An electron in an island with two mirror planes and 10 facets

In nm, the crystal is cut out by z ≥ 0, x ≤ 3, z ≤ 2, x + y ≤ 5 and x + z ≤ 4, with their images under sign changes of x and y. Bound the lowest eigenvalue λ of the continuum −∇² with hard walls, and the confinement energy 38.1λ/m meV for an effective mass of m = 0.2 electron masses.

Bounds are rounded outwards (lower ones down, upper ones up). Gaps, percentages and energies in meV come from the printed bounds.

facet | copies | corners | area | distance from (0, 0, 1) | copies×area/distance
z = 0 | 1 | (−3, −2, 0), (0, −5, 0), (3, −2, 0), (3, 2, 0), (0, 5, 0), (−3, 2, 0) | 42 | 1 | 42
x = 3 | 2 | (3, −2, 0), (3, 2, 0), (3, 2, 1), (3, −2, 1) | 4 | 3 | 8/3
z = 2 | 1 | (−2, −3, 2), (0, −5, 2), (2, −3, 2), (2, 3, 2), (0, 5, 2), (−2, 3, 2) | 32 | 1 | 32
x + y = 5 | 4 | (3, 2, 0), (0, 5, 0), (0, 5, 2), (2, 3, 2), (3, 2, 1) | 11√2/2 | 5√2/2 | 44/5
x + z = 4 | 2 | (3, −2, 1), (3, 2, 1), (2, 3, 2), (2, −3, 2) | 5√2 | 3√2/2 | 20/3

The volume is 14 + 8 + 32/3 + 110/3 + 10 = 238/3, and a ball of that volume has a lower level (Faber–Krahn), so λ ≥ 1.389. A trial state that is constant on scaled copies of the surface gives λ ≤ π²Σ(area/distance)/(3×volume) ≈ π²×92.133/(3×79.333), at most 3.821.

The section at height z has the area S = 42 for 0 ≤ z ≤ 1 and 48 − 4z − 2z² for 1 ≤ z ≤ 2. By Faber–Krahn in the plane it costs at least V = (2.4048255…)²π/S, so the lowest level of −f″ + Vf is a lower bound. With each slab's least V, integrate −f″ + Vf = 2.9f downwards from f(2) = 0:

down to z | largest S | V ≥ | −f′/f
1.9 | 33.18 | 0.547 | 9.92
1.8 | 34.32 | 0.529 | 4.84
1.7 | 35.42 | 0.512 | 3.09
1.6 | 36.48 | 0.498 | 2.17
1.5 | 37.50 | 0.484 | 1.58
1.4 | 38.48 | 0.472 | 1.15
1.3 | 39.42 | 0.460 | 0.813
1.2 | 40.32 | 0.450 | 0.523
1.1 | 41.18 | 0.441 | 0.261
1 | 42.00 | 0.432 | 0.012
0.9 | 42.00 | 0.432 | −0.236
0.8 | 42.00 | 0.432 | −0.497
0.7 | 42.00 | 0.432 | −0.785
0.6 | 42.00 | 0.432 | −1.12
0.5 | 42.00 | 0.432 | −1.55
0.4 | 42.00 | 0.432 | −2.13
0.3 | 42.00 | 0.432 | −3.03
0.2 | 42.00 | 0.432 | −4.71
0.1 | 42.00 | 0.432 | −9.45
0 | 42.00 | 0.432 | −208

With no node, λ ≥ 2.9. Among states even under x → −x and y → −y, Liu's Crouzeix–Raviart bound (11048 faces) puts the first two levels above 2.57 and 3.46. Given the second, Lehmann–Goerisch turns each Ritz upper bound into a lower one, here with polynomials on 82 tetrahedra:

degree | functions | lower | upper | gap/upper | time
2 | 100 | 2.67 | 3.05 | 12% | 30 ms
3 | 346 | 2.979 | 2.993 | 0.47% | 60 ms
4 | 832 | 2.9892 | 2.9913 | 0.070% | 0.1 s
6 | 2852 | 2.99082 | 2.99106 | 0.0080% | 0.7 s

With 2.99082 ≤ λ ≤ 2.99106, the energy is 569.751 to 569.797 meV, of which Faber–Krahn proves 46% and the slices 97%. The lowest level that is odd under x → −x lies in [4.049, 4.066], by the same method, so it is 201.5 to 204.9 meV higher. The lowest level that is odd under y → −y lies in [3.5012, 3.5032], by the same method, so it is 97.18 to 97.61 meV higher.